Raising a lower bound one three-body moment at a time: one Al–N σ bond and one N–H σ bond of the molecule [NH2][Al]=[O] with the three bonds at N each 40° out of plane

The molecule AlH₂NO (SMILES [NH2][Al]=[O]), with the three bonds at N each 40° out of plane. Bond lengths in Å: N–Al 1.77; N–H5 1.01. We keep 4 electrons in 4 delocalized RHF/cc-pVDZ orbitals, named by their main parts, and freeze the other 26. Filled in the mean field: 1 = σ(N–H5) + σ(N–Al), 2 = σ(N–H5) − σ(N–Al). Empty: 3 = σ*(N–Al), 4 = σ*(N–H5).

Let a_p and b_p remove an up and a down electron from orbital p, and E_pq = a_p†a_q + b_p†b_q. Then H = Σ h_pq E_pq + ½ Σ (pq|rs) (E_pq E_rs − δ_qr E_ps) is defined by these rounded integrals, with h_pq = h_qp and (pq|rs) = (qp|rs) = (rs|pq). Any others are set to zero. That can drop small repulsion integrals, apart from their mean field, which we add to h. With that and the rounding, this H is only a model of the active space. Energies are in millihartree.
h11 = −2653, h22 = −2193, h33 = −1366, h44 = −1497, h12 = −2, h13 = −260, h14 = −146, h23 = 207, h24 = −141, h34 = −113
(11|11) = 707, (11|22) = 550, (11|33) = 433, (11|44) = 604, (22|22) = 579, (22|33) = 421, (22|44) = 521, (33|33) = 387, (33|44) = 378, (44|44) = 642
(12|12) = 84, (13|13) = 64, (14|14) = 94, (23|23) = 53, (24|24) = 90, (34|34) = 26
(11|12) = 25, (11|13) = 98, (11|14) = 36, (11|23) = −74, (11|24) = 15, (11|34) = 57, (22|12) = −23, (22|13) = 82, (22|14) = 45, (22|23) = −75, (22|24) = 76, (22|34) = 9, (33|12) = −41, (33|13) = 48, (33|14) = 45, (33|23) = −26, (33|24) = 32, (33|34) = −2, (44|12) = 71, (44|13) = 63, (44|14) = −15, (44|23) = −78, (44|24) = 19, (44|34) = 56
(12|13) = −15, (12|14) = −34, (12|23) = 2, (12|24) = −20, (12|34) = 25, (13|14) = 45, (13|23) = −40, (13|24) = 40, (13|34) = 14, (14|23) = −6, (14|24) = 66, (14|34) = −9, (23|24) = −27, (23|34) = −11, (24|34) = −16

E₀ is the lowest energy of this finite-basis H for N↑ = 2 up and N↓ = 2 down electrons. Write u_p = a_p†a_p and d_p = b_p†b_p for the occupations. ⟨H⟩ is linear in the moments, the expectation values of normal-ordered products, which make up the reduced density matrices (RDMs). As H is real, we can take the state to be real, so that a product and its adjoint have the same moment. We also average every state over exchanging up and down, so that ⟨d1⟩ = ⟨u1⟩ and so on. Minimizing ⟨H⟩ over all values of the moments that meet a chosen set of necessary conditions is a semidefinite program, and gives a lower bound (the variational 2-RDM method, or bootstrap).

The N-representability conditions that we impose are:
- Sum rules: ⟨(N↑ − 2)X⟩ = ⟨(N↓ − 2)X⟩ = 0, where X is 1, a_p†a_q or b_p†b_q.
- Products of occupations have the moments of some probability distribution over determinants. Any other moment has the box bounds ±0.5.
- The square O†O has ⟨O†O⟩ ≥ 0 for every real combination O of the operators in a chosen basis, so that their moment matrix ⟨A†B⟩ is positive semidefinite. It has a block for each way of changing N↑ and N↓, up to exchanging them: a†a (with b†b and 1), a†b, aa, ba, a†a†, a†b†, a and a†. Complete blocks give the P (pair), Q (hole pair) and G (particle–hole) conditions.

This H is small enough to diagonalize, so we do that first. To make a trial state, we take the main kets of the exact lowest state, and optimize and round their amplitudes. This trial state, which we don't normalize, gives an upper bound. In its kets, pq creates the singlet pair a_p†b_q† + a_q†b_p†, and pp creates a_p†b_p†.
ψ = 200|11 22⟩ − 11|11 44⟩ − 9|11 33⟩ − 9|22 44⟩ + 8|12 44⟩ − 7|22 33⟩ − 6|12 33⟩ − 5|22 34⟩ − 4|13 24⟩ + 3|11 34⟩ + 2|33 44⟩
Its energy is U ≈ −6401.561, and its correlation energy, counted from its first ket, is 28. The orbitals hold 1.98, 1.98, 0.01 and 0.02 electrons, each rounded separately. By the gap we mean U minus the lower bound, and by a gain or loss a rise or fall of the lower bound.

Let T be a product that moves one or two electrons, and let Π project on a pattern of occupations of some spin orbitals that T leaves alone, its spectators. The Cauchy–Schwarz inequality gives |⟨ΠT⟩| ≤ √(⟨ΠT†T⟩⟨ΠTT†⟩), which is the condition from a 2×2 moment matrix. For T = a1†a2, say, T†T = u2(1 − u1) and TT† = u1(1 − u2). So the right side has the probabilities of the determinants that ΠT acts on and leads to, and our distribution gives both. With one spectator for a T that moves two electrons, or two for a T that moves one, the left sides for all the patterns share a single new three-body moment z: the average of T times the spectators' occupations. Each confines z to an interval, and if the intervals don't meet, the minimizer is ruled out.

We start with these operators in the basis:
Complete blocks: aa, ba, a†a†, a†b†
We also impose all these inequalities whose left sides have only one- and two-body moments: those with no spectator, and with one for a T that moves one electron, leaving out any whose ΠT vanishes on every determinant. The bound is then −6443.9.

At each step we add one three-body moment with its inequalities. A candidate's conflict is the highest lower end of its intervals minus the lowest upper end, which is never positive in a true state. We work it out for every new moment whose patterns can all occur. Where it is positive, we shortlist the moments with the largest conflicts, the best by a cheap score that uses ψ, and a few at random. We try each candidate by solving again, and keep the best. Those that we show or work through are picked afterwards: the winner, and a random sample of the others. Choices are made before rounding, and ties or very near ties are broken arbitrarily. Gains, losses and computed bounds follow from the rounded gaps, so a very small gain or loss shows as zero. Moments, matrix entries, weights and other diagnostics are each rounded from unrounded values, so they can disagree in the last digits, or show as zero when small. Numbers are computed in floating point unless they are called proved. Proved bounds are rounded outwards, and the windows between them come from the printed numbers, as do percentages. By the minimizer we mean the optimal moments, taken near their analytic centre if they aren't unique.

Step 1. The gap is 42.3. We try 15 candidates, and show 10.
The off-diagonal moments that lower the minimizer's energy most, relative to ψ, are ⟨a1†a2†a4a3⟩ = −0.15 (−0.02 in ψ; coefficient 184 in ⟨H⟩, counting every term with this moment), ⟨a1†b2†b4a3⟩ = −0.09 (−0.02 in ψ; coefficient 160 in ⟨H⟩), ⟨a1†b1†b4a3⟩ = −0.07 (−0.02 in ψ; coefficient 180 in ⟨H⟩) and ⟨a1†b2†b4a4⟩ = −0.069 (−0.040 in ψ; coefficient 264 in ⟨H⟩).
The minimizer's likeliest determinants, leaving out mirror images, have these probabilities (and in ψ): u1u2d1d2 0.98 (0.98), u3u4d3d4 0.021 (0.0001).
(a) Take T = a1†b2†b3a4 and z = ⟨u3T⟩. The minimizer has ⟨T⟩ = 0.058 (0.00 in ψ; coefficient −24 in ⟨H⟩).
For u3 = 1, |z| ≤ √(0.021 × 0.000049) = 0.001.
For u3 = 0, |⟨T⟩ − z| ≤ √(0.000028 × 0.98) = 0.005, so 0.053 ≤ z ≤ 0.063.
The conflict is 0.052, and adding z gains 2.3.
(b) Take T = a1†b2†b4a4 and z = ⟨u3T⟩. The minimizer has ⟨T⟩ = −0.069 (−0.040 in ψ; coefficient 264 in ⟨H⟩).
For u3 = 1, |z| ≤ √(0.021 × 0.000074) = 0.001.
For u3 = 0, |⟨T⟩ − z| ≤ √(0.000057 × 0.98) = 0.007, so −0.076 ≤ z ≤ −0.062.
The conflict is 0.061, and adding z gains 4.7.
Other candidates:
T | spectators | conflict | gain
a2†a3 | d3, d4 | 0.00068 | 0.0
a1†a2†a4a3 | d2 | 0.13 | 16.4
a1†a2†a4a3 | d3 | 0.13 | 15.4
a1†a2†a4a3 | d4 | 0.13 | 17.7
a1†b2†b4a3 | u4 | 0.079 | 7.2
a1†b2†b4a4 | u2 | 0.061 | 4.7
a2†b2†b4a4 | u1 | 0.081 | 5.5
a2†b2†b4a4 | u3 | 0.081 | 5.5
We keep T = a1†a2†a4a3 with spectator d4.

Step 2. The gap is 24.56. We try 14 candidates, and show 7.
(a) Take T = a1†b2†b4a3 and z = ⟨d1T⟩. The minimizer has ⟨T⟩ = −0.071 (−0.02 in ψ; coefficient 160 in ⟨H⟩).
For d1 = 1, |z| ≤ √(0 × 0.98) = 0.000.
For d1 = 0, |⟨T⟩ − z| ≤ √(0.013 × 0) = 0.000, so −0.071 ≤ z ≤ −0.071.
The conflict is 0.071, and adding z gains 3.03.
(b) Take T = a1†b2†b4a4 and z = ⟨d3T⟩. The minimizer has ⟨T⟩ = −0.053 (−0.040 in ψ; coefficient 264 in ⟨H⟩).
For d3 = 1, |z| ≤ √(0.012 × 0.000023) = 0.001.
For d3 = 0, |⟨T⟩ − z| ≤ √(0.00011 × 0.98) = 0.010, so −0.063 ≤ z ≤ −0.043.
The conflict is 0.042, and adding z gains 1.39.
Other candidates:
T | spectators | conflict | gain
a1†a3 | u2, d3 | 0.019 | 0.16
a1†a4 | d1, d4 | 0.00026 | 0.01
a1†b2†b4a3 | d3 | 0.071 | 3.03
a2†b2†b4a3 | d1 | 0.059 | 1.97
a2†b2†b4a3 | d3 | 0.059 | 1.97
We keep T = a1†b2†b4a3 with spectator d1.

Step 3. The gap is 21.53. We try 15 candidates, and show 7.
Off the diagonal, the energy is lowered most by ⟨d2a2†a3⟩ = 0.029 (0.000 in ψ; coefficient −300 in ⟨H⟩), ⟨a1†a2†a4a3⟩ = −0.07 (−0.02 in ψ; coefficient 184 in ⟨H⟩), ⟨d1a2†a3⟩ = 0.028 (0.000 in ψ; coefficient −296 in ⟨H⟩) and ⟨u1a2†a3⟩ = 0.024 (0.000 in ψ; coefficient −236 in ⟨H⟩).
(a) Take T = a1†b1†b4a3 and z = ⟨d2T⟩. The minimizer has ⟨T⟩ = −0.055 (−0.025 in ψ; coefficient 180 in ⟨H⟩).
For d2 = 1, |z| ≤ √(0 × 0.98) = 0.000.
For d2 = 0, |⟨T⟩ − z| ≤ √(0.0079 × 0.00042) = 0.002, so −0.057 ≤ z ≤ −0.053.
The conflict is 0.053, and adding z gains 1.16.
(b) Take T = a2†b2†b3a3 and z = ⟨u4T⟩. The minimizer has ⟨T⟩ = −0.0598 (−0.045 in ψ; coefficient 106 in ⟨H⟩).
For u4 = 1, |z| ≤ √(0.0066 × 0.00140) = 0.0030.
For u4 = 0, |⟨T⟩ − z| ≤ √(0.002013 × 0.977) = 0.0443, so −0.1041 ≤ z ≤ −0.0155.
The conflict is 0.0125, and adding z gains 0.12.
Other candidates:
T | spectators | conflict | gain
a1†b2†b3a2 | d4 | 0.0011 | 0.08
a1†b2†b3a4 | u2 | 0.052 | 1.10
a1†b2†b4a4 | u2 | 0.050 | 1.06
a1†b2†b4a4 | u3 | 0.050 | 1.06
a2†b2†b4a3 | u1 | 0.018 | 0.32
We keep T = a1†b1†b4a3 with spectator d2.

Step 4. The gap is 20.37. We try 15 candidates, and show 7.
The minimizer's likeliest determinants, leaving out mirror images, have these probabilities (and in ψ): u1u2d1d2 0.98 (0.98), u1u3d3d4 0.0029 (0.0000), u1u4d3d4 0.0028 (0.0000), u2u4d3d4 0.0021 (0.0000), u2u3d3d4 0.0019 (0.0000), u3u4d3d4 0.0018 (0.0001), u1u3d1d3 0.0008 (0.0020).
(a) Take T = a1†a3 and z = ⟨u2d3T⟩. The minimizer has ⟨T⟩ = −0.0149 (0.000 in ψ; coefficient −1040 in ⟨H⟩), ⟨u2T⟩ = −0.0140 (0.000 in ψ; coefficient 320 in ⟨H⟩) and ⟨d3T⟩ = 0.0031 (0.0000 in ψ; coefficient 192 in ⟨H⟩).
For u2 = 1 and d3 = 1, |z| ≤ √(0.0020 × 0.00032) = 0.0008.
For u2 = 1 and d3 = 0, |⟨u2T⟩ − z| ≤ √(0.0000656 × 0.98) = 0.0080, so −0.0220 ≤ z ≤ −0.0060.
For u2 = 0 and d3 = 1, |⟨d3T⟩ − z| ≤ √(0.0066 × 0.00288) = 0.0044, so −0.0013 ≤ z ≤ 0.0075.
For u2 = 0 and d3 = 0, |⟨T⟩ − ⟨u2T⟩ − ⟨d3T⟩ + z| ≤ √(0.0049 × 0.00026) = 0.0011, so 0.0029 ≤ z ≤ 0.0051.
The conflict is 0.0089, and adding z gains 0.07.
(b) Take T = a2†a3 and z = ⟨u1d3T⟩. The minimizer has ⟨T⟩ = 0.0335 (0.000 in ψ; coefficient 828 in ⟨H⟩), ⟨u1T⟩ = 0.0302 (0.000 in ψ; coefficient −236 in ⟨H⟩) and ⟨d3T⟩ = −0.0030 (0.0000 in ψ; coefficient −104 in ⟨H⟩).
For u1 = 1 and d3 = 1, |z| ≤ √(0.0038 × 0.00032) = 0.0011.
For u1 = 1 and d3 = 0, |⟨u1T⟩ − z| ≤ √(0.000303 × 0.976) = 0.0172, so 0.0130 ≤ z ≤ 0.0474.
For u1 = 0 and d3 = 1, |⟨d3T⟩ − z| ≤ √(0.0066 × 0.00207) = 0.0037, so −0.0067 ≤ z ≤ 0.0007.
For u1 = 0 and d3 = 0, |⟨T⟩ − ⟨u1T⟩ − ⟨d3T⟩ + z| ≤ √(0.0049 × 0.00054) = 0.0016, so −0.0079 ≤ z ≤ −0.0047.
The conflict is 0.0177, and adding z gains 0.41.
Other candidates:
T | spectators | conflict | gain
a1†a3 | u2, d1 | 0.0067 | 0.02
a1†a3 | u4, d1 | 0.0067 | 0.02
a1†a3 | d3, d4 | 0.013 | 0.05
a2†a3 | u4, d3 | 0.018 | 0.41
a2†a4 | d2, d4 | 0.0010 | 0.12
We keep T = a2†a3 with spectators u1 and d3.

Step 5. The gap is 19.96. We try 16 candidates, and show 9.
Off the diagonal, the energy is lowered most by ⟨a1†a2†a4a3⟩ = −0.07 (−0.02 in ψ; coefficient 184 in ⟨H⟩), ⟨d2a2†a3⟩ = 0.026 (0.000 in ψ; coefficient −300 in ⟨H⟩), ⟨d1a2†a3⟩ = 0.025 (0.000 in ψ; coefficient −296 in ⟨H⟩) and ⟨d1a1†a3⟩ = −0.014 (0.000 in ψ; coefficient 392 in ⟨H⟩).
(a) Take T = a1†a3 and z = ⟨u4d1T⟩. The minimizer has ⟨T⟩ = −0.0134 (0.000 in ψ; coefficient −1040 in ⟨H⟩), ⟨d1T⟩ = −0.0143 (0.000 in ψ; coefficient 392 in ⟨H⟩) and ⟨u4T⟩ = 0.0011 (0.0000 in ψ; coefficient 288 in ⟨H⟩).
For u4 = 1 and d1 = 1, |z| ≤ √(0.0058 × 0.000012) = 0.0003.
For u4 = 1 and d1 = 0, |⟨u4T⟩ − z| ≤ √(0.0057 × 0.00297) = 0.0041, so −0.0030 ≤ z ≤ 0.0052.
For u4 = 0 and d1 = 1, |⟨d1T⟩ − z| ≤ √(0.0000473 × 0.98) = 0.0068, so −0.0211 ≤ z ≤ −0.0075.
For u4 = 0 and d1 = 0, |⟨T⟩ − ⟨d1T⟩ − ⟨u4T⟩ + z| ≤ √(0.0019 × 0.00013) = 0.0005, so −0.0003 ≤ z ≤ 0.0007.
The conflict is 0.0072, and adding z gains 0.03.
(b) Take T = a1†b1†b3a3 and z = ⟨u2T⟩. The minimizer has ⟨T⟩ = −0.0587 (−0.035 in ψ; coefficient 128 in ⟨H⟩).
For u2 = 1, |z| ≤ √(0.001893 × 0.976) = 0.0430.
For u2 = 0, |⟨T⟩ − z| ≤ √(0.0038 × 0.000012) = 0.0002, so −0.0589 ≤ z ≤ −0.0585.
The conflict is 0.0155, and adding z gains 0.29.
Other candidates:
T | spectators | conflict | gain
a1†a3 | u2, d1 | 0.0072 | 0.03
a1†a3 | u2, d3 | 0.0090 | 0.03
a1†a3 | d1, d2 | 0.0078 | 0.01
a1†a4 | u3, d2 | 0.0013 | 0.06
a1†b2†b3a3 | u2 | 0.013 | 0.15
a1†b2†b4a3 | u2 | 0.011 | 0.17
a2†b2†b4a4 | u1 | 0.011 | 0.17
We keep T = a1†b1†b3a3 with spectator u2.

With 5 three-body moments, the bound is −6421.23 and the gap is 19.67. We stop here, because our limited search finds no candidate that gains much, though a wider one might. This is what each of the earlier moments is now worth:
T | spectators | gain when added | loss if removed now
a1†a2†a4a3 | d4 | 17.7 | 11.1
a1†b2†b4a3 | d1 | 3.03 | 1.20
a1†b1†b4a3 | d2 | 1.16 | 1.58
a2†a3 | u1, d3 | 0.41 | 0.46
Adding all the 235 other such moments whose patterns can all occur would leave a gap of 19.13.
For comparison, complete P, Q and G conditions with our distribution over determinants but none of these inequalities would leave a gap of 1.008. Adding the T1 and T2 conditions as well, ⟨O†O + OO†⟩ ≥ 0 for every cubic O, would leave 0.337.

The sum-of-squares certificate for the conditions that we chose, rounded to rational numbers and verified in exact arithmetic, proves E₀ ≥ −6421.24.

With the trial state, we have proved −6421.24 ≤ E₀ ≤ −6401.56, a window of 19.68, or 70% of ψ's correlation energy. Our earlier diagonalization gave E₀ ≈ −6401.90, so the lower bound is off by 19.34 and the upper by 0.34.